Lowest subband of a rectangular wire with 200 meV barriers

In this cross-section the outer rectangles reach to infinity. The inner column is 6 nm wide, and the inner row is 4 nm high.

 1   2   3
 4  [5]  6
 7   8   9

Brackets mark the well material, with V = 0 and effective mass m = 0.1. Elsewhere V = 200 meV and m = 0.1. Bound the lowest level E of −∇·c∇ + V in the plane, where c = (38.1/m) meV·nm². Then bound the probabilities of some well-occupied rectangles.

Bounds, including those on probabilities, are rounded outwards (lower ones down, upper ones up). Gaps and the probabilities' ranges come from the printed bounds.

In meV and nm, c = 381.0 throughout. Motion along any one column or row costs at least that line's one-dimensional lowest level ε.

line | well widths | ε ≥
column 1, 4, 7 | no well | 200
column 2, 5, 8 | 4 nm | 77.2
column 3, 6, 9 | no well | 200
row 1, 2, 3 | no well | 200
row 4, 5, 6 | 6 nm | 47.6
row 7, 8, 9 | no well | 200

With ε as the potential along the other axis, and c throughout, the adiabatic bound is E ≥ 116.7 by columns and 115.1 by rows. Hard walls around a 6×4 nm rectangle give E ≤ 381.0×13π²/144 ≤ 339.5, too high to show binding.

Hersch's method gives each shared border its own number p, and adds p∫ψ² over that border to the energy on one side and −p∫ψ² on the other, which changes nothing in total. Each rectangle then separates into intervals with these Robin coefficients at their ends (c∂ψ/∂n + pψ = 0), and E is at least the lowest rectangle's level. The table gives each interval's two coefficients and its ground state, with rounded constants and coordinates measured within the rectangle, and adds up the exact levels, each rounded down.

rectangle | x ends: ground state | y ends: ground state | level ≥
1 | (open, −132): exp(0.346x) | (−114.2, open): exp(−0.300y) | 200 − 45.8 − 34.3 = 119.9
2 | (132, 132): cos(0.291x − 0.87) | (−206.7, open): exp(−0.543y) | 200 + 32.2 − 112.2 = 120.0
3 | (−132, open): exp(−0.346x) | (−114.2, open): exp(−0.300y) | 200 − 45.8 − 34.3 = 119.9
4 | (open, −220.2): exp(0.578x) | (114.2, 114.2): cos(0.352y − 0.70) | 200 − 127.3 + 47.3 = 120.0
5 | (220.2, 220.2): sin(0.344x + 0.54) | (206.7, 206.7): cos(0.443y − 0.89) | 45.2 + 74.7 = 119.9
6 | (−220.2, open): exp(−0.578x) | (114.2, 114.2): cos(0.352y − 0.70) | 200 − 127.3 + 47.3 = 120.0
7 | (open, −132): exp(0.346x) | (open, −114.2): exp(0.300y) | 200 − 45.8 − 34.3 = 119.9
8 | (132, 132): cos(0.291x − 0.87) | (open, −206.7): exp(0.543y) | 200 + 32.2 − 112.2 = 120.0
9 | (−132, open): exp(−0.346x) | (open, −114.2): exp(0.300y) | 200 − 45.8 − 34.3 = 119.9

Hence E ≥ 119.9, set by rectangles 1, 3, 5, 7 and 9. Subdividing tightens this. Each row below uses the optimal p on its grid for the lower bound, and Rayleigh–Ritz with piecewise biquadratic functions for the upper one. Those end in exponential tails.

parts per inner side | per open side | numbers p | lower | upper | gap/upper | time
1 | 1 | 12 | 120.0 | 121.8 | 1.5% | 7 ms
2 | 2 | 60 | 120.27 | 120.67 | 0.33% | 10 ms
4 | 4 | 264 | 120.40 | 120.52 | 0.10% | 40 ms
8 | 8 | 1104 | 120.463 | 120.490 | 0.022% | 0.3 s
16 | 17 | 4900 | 120.4789 | 120.4848 | 0.0049% | 0.7 s

Against 120.4848, the adiabatic 116.7 is 3.1% too low, Hersch's 119.9 is 0.49% too low, and the hard-wall value is 2.82 times as high.

Add a potential ±v where the ground state has probability P. As a trial state it gives E(±v) ≤ E ± vP, so with E ≤ 120.4848, Hersch's lower bounds on E(+v) and E(−v) confine P.

place | v | E(+v) ≥ | E(−v) ≥ | proved range of P | best trial state
5 | 5 | 124.0177 | 116.8731 | 70.6% to 72.3% | 71.5%
2 | 5 | 120.8871 | 120.0244 | 8.0% to 9.3% | 8.6%
4 | 5 | 120.6560 | 120.2635 | 3.4% to 4.5% | 3.9%
the barrier | 5 | 121.8731 | 119.0177 | 27.7% to 29.4% | 28.5%